Two-dimensional H at the focus of a parabola and in an electric field of 8: a moment bootstrap for the energy, and which identities to add

An electron moves in the xz plane at distance r from a nucleus of charge 1 fixed at the origin. An electric field of 8 is parallel to z. A hard wall confines it to r − z ≤ 2. E is the ground-state energy. In atomic units
  H = −∇²/2 + V, with V = 8z − 1/r.
A large variational calculation gives E ≈ −2.50768 (computed). The task is to prove a lower bound without a basis set.

The configurations are |z| ≤ r with r − z ≤ 2. The lowest state is unique and has no nodes, so it is a function of r and z. With Δ = ∇²,
  |∇r|² = 1, |∇z|² = 1, ∇r·∇z = z/r, Δr = 1/r, Δz = 0.

Let ψ be the lowest state, ⟨X⟩ the mean of X with weight |ψ|², and g = ∇ ln ψ. For any function f, ⟨f(H − E)⟩ = 0, which after integrating by parts reads
  ⟨f|g|²/2 + f(V − E) − Δf/4⟩ = 0.
For any vector field Y, integrating by parts gives
  ⟨Y·g + div Y/2⟩ = 0,
where div(h∇v) = ∇h·∇v + hΔv. Here Y and ∇f must stay bounded near the charges, have no jumps, and grow at most like a power, so that no boundary term is left. The bootstrap keeps a few of these identities, forgets that they come from a wave function, and allows any probability distribution of the configuration and of g that satisfies them. The bound is the lowest energy of any allowed distribution. An identity that this distribution already satisfies can't improve it alone. One that it violates may not either, if other distributions tie with it. To prove a bound, add the identities with multipliers, so that f and Y become sums. Completing the square in g gives
  ⟨f(V − E) − Δf/4 + div Y/2 − |Y|²/(2f)⟩ ≤ 0, provided that f ≥ 0.
So if the function in these brackets is nowhere negative with E₀ in place of E, then (E − E₀)⟨f⟩ ≥ 0, and E ≥ E₀. “Proved” means that this was verified rigorously for all configurations by Bernstein subdivision. Proved bounds are rounded down, and the gaps and their percentages come from the bounds and E as printed. Limits are for ε → 0⁺, and a vanishing probability can still add to a mean that is large there. The distributions are rounded, so they meet even the kept identities only to within about 3% of their terms.

Each round scans a list of 28 simple identities for single additions, taking each f with its matching Y. It also looks for groups, by adding all the identities up to some degree and, if they gain, dropping the least useful in turn. It sets aside additions that gain too little, are numerically doubtful, or would bring more than 6 new identities or 17 in all. Of the rest it keeps the one with the largest estimate of ln(old gap/new gap)/(n + 1), even if another has a better bound. Here n is the number of identities added, and the gap is to the computed E. Any other additions shown are picked afterwards, and only if their bounds are worse and don't nearly tie. The tests on the distributions also come afterwards, and play no part in the choice.

Start with (1) and (2):
  (1) f = 1: ⟨|g|²⟩/2 + 8⟨z⟩ − ⟨1/r⟩ − E = 0.
  (2) Y = ∇r: ⟨∇r·g⟩ + ⟨1/r⟩/2 = 0.
With f = 1 and Y = 2∇r, E ≥ −10 is proved, which leaves a gap of 7.5 to the computed E.
The allowed distribution with the lowest energy is about this one (computed), which no wave function has:
  probability 1 at r = 1, z = −1 (at the wall, along −z), with g = −2∇r
  probability 6ε at r = 2ε, z = 0 (at the origin, at 90° to +z), with g = −2∇r

Round 1. Some of the candidate identities, tested on this distribution with E = −10:
  (3) f = r: ⟨r|g|²⟩/2 − ⟨1/r⟩/4 − 1 + 8⟨rz⟩ − E⟨r⟩ = 0.
    Here the left side is 2.0 − 1.0 − 1.0 − 8.0 + 10.0 ≈ 2.0.
  (4) Y = r∇r: ⟨r∇r·g⟩ + 1 = 0.
    Here the left side is −2.00 + 1.00 ≈ −1.00.
  (5) f = z: ⟨z|g|²⟩/2 + 8⟨z²⟩ − ⟨z/r⟩ − E⟨z⟩ = 0.
    Here the left side is −2.0 + 8.0 + 1.0 − 10.0 ≈ −3.0.
  (6) Y = z∇r: ⟨z∇r·g⟩ + ⟨z/r⟩ = 0.
    Here the left side is 2.00 − 1.00 ≈ 1.00.
  (7) Y = ∇z: ⟨∇z·g⟩ = 0.
    Here the left side is 2.00.
Adding identities to those kept so far would give (computed):
  (3) and (4): E ≥ −9.1
  (5) and (6): E ≥ −9.5
  (7): E ≥ −7.9
Keep (7). With f = 1 and Y = 2∇r + 2∇z, E ≥ −8 is proved, which leaves a gap of 5.5.

Round 2. Some of the candidate identities:
  (8) Y = z∇z: ⟨z∇z·g⟩ + 1/2 = 0.
  (9) f = r²: ⟨r²|g|²⟩/2 − 1 − ⟨r⟩ + 8⟨r²z⟩ − E⟨r²⟩ = 0.
  (10) Y = r²∇r: ⟨r²∇r·g⟩ + 3⟨r⟩/2 = 0.
Adding identities to those kept so far would give (computed):
  (3) and (4): E ≥ −7.7
  (5), (6) and (8): E ≥ −6.1
  (9) and (10): E ≥ −7.5
Keep (5), (6) and (8). Leaving one of them out would give, for example (computed):
  (5) and (6) alone: E ≥ −7.8
  (5) and (8) alone: E ≥ −7.6
With f = 1 + 0.99z and Y = (2.03 + 1.94z)∇r + (2.15 + 2.1z)∇z, E ≥ −6.2 is proved, which leaves a gap of 3.7.

Round 3. Some of the candidate identities:
  (11) f = z²: ⟨z²|g|²⟩/2 − 1/2 − ⟨z²/r⟩ + 8⟨z³⟩ − E⟨z²⟩ = 0.
  (12) Y = z²∇r: ⟨z²∇r·g⟩ + 3⟨z²/r⟩/2 = 0.
  (13) f = rz: ⟨rz|g|²⟩/2 − 3⟨z/r⟩/4 − ⟨z⟩ + 8⟨rz²⟩ − E⟨rz⟩ = 0.
  (14) Y = rz∇r: ⟨rz∇r·g⟩ + 3⟨z⟩/2 = 0.
Adding identities to those kept so far would give (computed):
  (3) and (4): E ≥ −6.0
  (9) and (10): E ≥ −5.7
  (11) and (12): E ≥ −4.7
  (13) and (14): E ≥ −4.9
Keep (11) and (12). Leaving one of them out would give, for example (computed):
  (11) alone: no gain (meaning under about 1% of what is left to gain)
With f = 1 + 1.02z + 0.13z² and Y = (2.03 + 3.7z + 2z²)∇r + (2.09 + 2.2z)∇z, E ≥ −4.8 is proved, which leaves a gap of 2.3.

Round 4. Some of the candidate identities:
  (15) Y = z²∇z: ⟨z²∇z·g⟩ + ⟨z⟩ = 0.
  (16) Y = rz∇z: ⟨rz∇z·g⟩ + ⟨r⟩/2 + ⟨z²/r⟩/2 = 0.
  (17) Y = r∇z: ⟨r∇z·g⟩ + ⟨z/r⟩/2 = 0.
Adding identities to those kept so far would give (computed):
  (13) and (14): E ≥ −4.54
  (13), (15) and (16): E ≥ −3.60
  (17): E ≥ −4.61
  (3) and (4): no gain
Keep (13), (15) and (16). Leaving one of them out would give, for example (computed):
  (13) and (15) alone: E ≥ −4.24
  (15) and (16) alone: E ≥ −4.48
With f = 1 − 1.12z + 1.4rz − 0.5z² and Y = (2.009 + 2.1z + z²)∇r + (1 − 3z + 2.3rz − 2z²)∇z, E ≥ −3.63 is proved, which leaves a gap of 1.1.

Round 5. Some of the candidate identities:
  (18) f = r²z: ⟨r²z|g|²⟩/2 − 2⟨z⟩ − ⟨rz⟩ + 8⟨r²z²⟩ − E⟨r²z⟩ = 0.
  (19) Y = r²z∇r: ⟨r²z∇r·g⟩ + 2⟨rz⟩ = 0.
Adding identities to those kept so far would give (computed):
  (10): no gain
  (9) and (10): E ≥ −3.58
  (3) and (4): no gain
  (14), (18) and (19): E ≥ −3.26
Keep (14), (18) and (19). Leaving one of them out would give, for example (computed):
  (14) and (18) alone: E ≥ −3.52
  (18) and (19) alone: E ≥ −3.44
With f = 1 + 0.796z − 1.8rz − 0.3z² + 1.6r²z and Y = (2.026 + 2.7z − 4rz − 0.1z² + 3r²z)∇r + (1.605 − 0.598z + 2rz − 0.6z²)∇z, E ≥ −3.3 is proved, which leaves a gap of 0.79.
One more round was tried, but did not end in a better proved bound.

With 14 identities, the gap is 11% of the first one.